Bounds on the charge gap of a C₁₂H₈ hydrocarbon with one square, one pentagon and one heptagon in the Pariser–Parr–Pople model

The molecule is C₁₂H₈, with the SMILES C1=CC=C2C3=CC=CC3=C2C=C1. Its 12 carbons, numbered in that order, have one π orbital each, and the 14 bonds are 1–2–…–12, 1–12, 4–10 and 5–9. The Hamiltonian is H = −Σ tᵢⱼhᵢⱼ + U Σ nᵢ↑nᵢ↓ + Σ Vᵢⱼ(nᵢ − 1)(nⱼ − 1), where hᵢⱼ = Σσ (c†ᵢσ cⱼσ + h.c.) hops along a bond. The hopping tᵢⱼ is 2.2 eV on 4–10 and 5–9, and 2.4 eV on the other bonds, with U = 8 eV. The geometry is idealized as flat, with bonds of 1.4 Å and regular rings. The last sum has each pair of atoms once. At r Å apart, Vᵢⱼ is the screened form U/(2√(1 + 0.6117r²)) rounded to 0.01 eV, which at the shortest distances gives 2.70 eV at 1.40 Å, 2.17 eV at 1.98 Å and 1.97 eV at 2.265 Å.

E(N) is the lowest energy of this finite lattice model with N π electrons and any spin. We bound Δ = E(13) + E(11) − 2E(12), the model's ionization energy less its electron affinity.

Bounds are rounded outwards (lower ones down, upper ones up). Differences and percentages come from the printed numbers.

The Hückel levels are −5.9546, −4.3311, −3.2525, −3.1298, −1.7749, −0.8124, 0.7461, 1.4742, 2.9637, 3.9514, 4.4023 and 5.7176 eV, so 12 free electrons close a shell below a gap of 1.5585 eV. Atom by atom, the frontier orbitals are (0.35, 0.06, −0.33, −0.17, 0.43, −0.08, −0.46, −0.08, 0.43, −0.17, −0.33, 0.06) at −0.8124 eV and (0, 0.44, −0.14, −0.40, −0.10, 0.34, 0, −0.34, 0.10, 0.40, 0.14, −0.44) at 0.7461 eV. The interaction alone is least for occupations such as 111111111110, 111111111111 and 211111111111, with 11, 12 and 13 electrons.

energy | N = 11 | N = 12 | N = 13 | second difference
free electrons | −37.6982 | −38.5106 | −37.7645 | 1.5585
least interaction energy | 0 | 0 | 8 | 8
best determinant found (upper bounds) | −24.473 | −21.781 | −16.630 | 2.459
Lanczos vector (upper bounds) | −26.611 | −24.143 | −18.712 | 2.963

The Lanczos vectors have spins 1/2, 0 and 1/2. To prove Δ > 0, lower bounds on E(11) and E(13) must add up to more than 2×(−24.143) = −48.286 eV. For each N we minimize ⟨H⟩ over moments for which ⟨A†B⟩ is a positive semidefinite matrix and ⟨A†(Σnᵢ − N)⟩ = 0, averaging over the symmetry (2↔12, 3↔11, 4↔10, 5↔9, 6↔8), and verify the dual solution in interval arithmetic. For N = 11 and 13 every multiplet has a member with total Sᶻ = ½, so that is fixed too. Rung 0 draws A and B from 1, cᵢσ, nᵢ, nᵢ↑nᵢ↓, cᵢ↑cᵢ↓ and the spins Sᵢ, and each later rung adds a family, all together with adjoints, spin-rotated images and i ↔ j.

rung | added | most moments | seconds | E(11) ≥ | E(12) ≥ | E(13) ≥ | Δ ≥ | Δ ≤
0 | – | 474 | 0.6 | −38.370 | −38.008 | −30.431 | −20.515 | 30.693
1 | nᵢ↓cᵢ↑ on the 12 atoms | 680 | 0.9 | −30.032 | −27.775 | −22.147 | −3.893 | 10.227
2 | c†ᵢσ cⱼσ′ and cᵢσ cⱼσ′ on the 14 bonds | 2126 | 20 | −29.022 | −26.854 | −21.162 | −1.898 | 8.385
3 | Sᶻᵢcⱼ↑ + S⁻ᵢcⱼ↓ on the 14 bonds | 2982 | 37 | −28.111 | −25.810 | −20.230 | −0.055 | 6.297
4 | nᵢcⱼ↑ on the 14 bonds | 4440 | 103 | −27.845 | −25.546 | −19.964 | 0.477 | 5.769

Rung 4 is the first to prove Δ > 0. By the last, 12 electrons are favoured over both 11 and 13 for every chemical potential between −24.143 + 27.845 = 3.702 and −19.964 + 24.143 = 4.179 eV. The last brackets on the three energies are 1.234, 1.403 and 1.252 eV wide, which makes that on Δ 5.292 eV wide, or 179% of the trial states' |Δ|.

Rung 3 gives these bounds when it is told less about the sector.

rung 3 with | E(11) ≥ | E(12) ≥ | E(13) ≥ | Δ ≥ | Δ ≤
no condition on Sᶻ | −28.234 | −25.810 | −20.359 | −0.307 | 6.297
only ⟨Σnᵢ⟩ = N | −28.234 | −25.810 | −20.359 | −0.307 | 6.297

These are some of the last rung's uncertified moments, with the symmetry-averaged trial states' in brackets.

moment | N = 11 | N = 12 | N = 13
⟨n₁⟩ | 0.902 (0.896) | 0.999 (1.011) | 1.077 (1.046)
⟨n₂⟩ | 0.900 (0.893) | 0.976 (0.953) | 1.076 (1.067)
⟨n₃⟩ | 0.912 (0.903) | 1.001 (1.012) | 1.077 (1.070)
⟨n₄⟩ | 0.902 (0.878) | 0.957 (0.919) | 1.039 (1.015)
⟨n₅⟩ | 0.949 (0.969) | 1.042 (1.083) | 1.105 (1.131)
⟨n₆⟩ | 0.927 (0.950) | 1.010 (0.997) | 1.106 (1.128)
⟨n₇⟩ | 0.918 (0.918) | 1.029 (1.061) | 1.116 (1.132)
Σ⟨nᵢ↑nᵢ↓⟩ | 1.430 (1.640) | 1.856 (2.086) | 2.435 (2.635)